Six spin-polarized electrons in a three-dimensional parabolic dot

N = 6 spin-polarized electrons have H = Σ½(pᵢ² + rᵢ²) + ΣV(rᵢⱼ) on ℝ³, in oscillator units, with V = 2/r for each of 15 pair distances r. This is Hooke's atom with ω = 1/4 in atomic units. E is the ground-state energy.

Bounds are rounded outwards (lower ones down, upper ones up). Gaps come from the printed numbers.

Filling shells gives 1 × 1.5 + 3 × 2.5 + 2 × 3.5 = 16 for V = 0, of which 14.5 is internal. Keeping fractions x of the internal kinetic energy and y of the trap leaves 14.5√(xy).

Tangent: convexity in r² gives 1/r ≥ 3/(2 × 2.85) − r²/(2 × 2.85³). Over 15 pairs that uses 6 × 2/2.85³ = 0.51838 of the trap, so E ≥ 1.5 + 14.5√0.48162 + 45/2.85, at least 27.35.

Pairs: give them 0.2 of the kinetic energy and 0.62 of the trap, as 0.4p²/6 + 0.62r²/12 + 2/r each. Its levels are certified to be at least 1.2398 in odd states. So E ≥ 1.5 + 14.5√(0.8 × 0.38) + 15 × 1.2398 ≥ 28.09. Giving them everything, as Hall and Post do, yields 27.58.

Onsager: centre a countercharge 6 on the centre of mass, ρ = 0, filling a ball of radius 2.85. Its potential is at least 9(1 − ρ²/24.3675)/2.85, and its self-energy is 21.6/2.85. Spreading each electron in a ball of radius 2.85/∛6 costs at most 0.9∛6/2.85. As field energy is positive, ΣV + 0.51838 × ½Σρᵢ² ≥ 2 × (11.368 − 3.443) up to rounding, so E ≥ 1.5 + 14.5√0.48162 + 15.850, at least 27.41.

From above, average the C(6, 2) determinants of least quanta at internal frequency Ω. By relative quanta q, with 1/r in units of √(Ω/2π):
q | pairs | ⟨1/r⟩ | product
1 | 12 | 4/3 | 16.000
3 | 3 | 1 | 3.000
The sum is 19.000, so the energy is 1.5 + 7.25(Ω + 1/Ω) + 15.160√Ω, and Ω = 0.66 gives E ≤ 29.59.

Relative to the shift 29.59 − 16, the gaps are 16% for the tangent, 11% for pairs and 16% for Onsager, so 28.09 ≤ E ≤ 29.59.

For other N:
N | free | tangent point | tangent bound | radius | Onsager | Ω | upper
3 | 6.5 | 2.5 | 9.02 | 2.6 | 8.79 | 0.76 | 9.48
5 | 12.5 | 2.75 | 20.33 | 2.75 | 20.19 | 0.68 | 21.83
7 | 19.5 | 2.95 | 34.99 | 2.95 | 35.36 | 0.64 | 38.08
12 | 39 | 3.35 | 83.15 | 3.3 | 86.67 | 0.56 | 92.35